Bound states of a waveguide junction with three leads

· · A · ↑
· B C D E
← F G H ·
· · I J ·
· · ↓ · ·

A to J are unit squares. Each arrow continues its row or column to infinity. With hard walls, bound the eigenvalues λₙ of −∇² below the continuum.

Bounds are rounded outwards (lower ones down, upper ones up). Gaps and binding energies come from the printed numbers.

The leads are 1 wide, so the continuum's edge is π² = 9.869604. Cutting off the leads and separating these pieces, with Neumann conditions on all sides that aren't entirely wall, can only lower any level that lies below the edge:

piece | size | hard on | levels/π²
A | 1×1 | left, right, top | too high: 1 + (1/2)² = 5/4
BCDE | 4×1 | left, right | (1/4)² + 0 = 1/16; (1/2)² + 0 = 1/4; (3/4)² + 0 = 9/16; too high: 1 + 0 = 1
FGH | 3×1 | right | (1/6)² + 0 = 1/36; (1/2)² + 0 = 1/4; (5/6)² + 0 = 25/36; too high: (1/6)² + 1 = 37/36
IJ | 2×1 | left, right | (1/2)² + 0 = 1/4; too high: 1 + 0 = 1

With seven values below 1, at most seven levels lie there. Hard walls around CDGHIJ (2×3, with 13/36 and 25/36) prove at least two.

Cut each lead off. A hard wall at the cut raises the levels. A Robin wall with the coefficient κ = √(t − ε), where t is that lead's threshold, can only lower any level that lies below the energy ε. With ε at the edge, finite elements (Lehmann–Goerisch from below, Ritz from above) bracket the count:

lead kept, in widths | Robin levels ≥ | hard levels ≤ | count | time
0 | 2.426, 4.820, 5.895, 8.108, 8.713, 10.13 | 2.548, 5.375, 6.619, 9.629, 10.57 | 4 to 5 | 0.3 s
1/2 | 2.491, 5.102, 6.230, 8.681, 9.044, 10.14 | 2.498, 5.156, 6.325, 9.153, 9.676, 10.73 | 5 | 0.3 s
3/2 | 2.494, 5.128, 6.275, 8.855, 9.199, 10.04 | 2.495, 5.129, 6.278, 8.920, 9.309, 10.38 | 5 | 0.4 s

Putting ε at each level gives the lower bounds below, and trial tails that decay at the rate κ give the upper ones. Binding is the edge minus the upper bound.

n | κ | lower | upper | binding/edge | gap/binding
1 | 2.715 | 2.49449 | 2.49452 | 74.7% | 0.00041%
2 | 2.177 | 5.12849 | 5.12855 | 48.0% | 0.0013%
3 | 1.895 | 6.27664 | 6.27671 | 36.4% | 0.0019%
4 | 0.9915 | 8.88589 | 8.88614 | 9.96% | 0.025%
5 | 0.7884 | 9.24743 | 9.24773 | 6.30% | 0.048%

So exactly five levels lie below the edge. The maps give the trial probabilities in percent (uncertified), with the sign of ψ, or ± where both signs matter.

n = 1, with under 1% in the leads:
 · <1  ·  ·
 5 21  8 <1
 7 33 16  ·
 ·  6  4  ·

n = 2, with 1% in the leads:
  ·  −1   ·   ·
−13 −16  ±1  <1
−10 ±11 +14   ·
  · +17 +16   ·

n = 3, with 2% in the leads:
  ·  +1   ·   ·
 −6 ±10 +29  +4
−16 ±10 +10   ·
  ·  −9  −3   ·

n = 4, with 16% in the leads:
  ·  +6   ·   ·
 ±2 +23 −10 −17
−17  ±2  −3   ·
  ·  +3  +1   ·

n = 5, with 23% in the leads:
  ·  +2   ·   ·
 +4  ±7  +6 +17
 ±1 −12  −6   ·
  · +17  +5   ·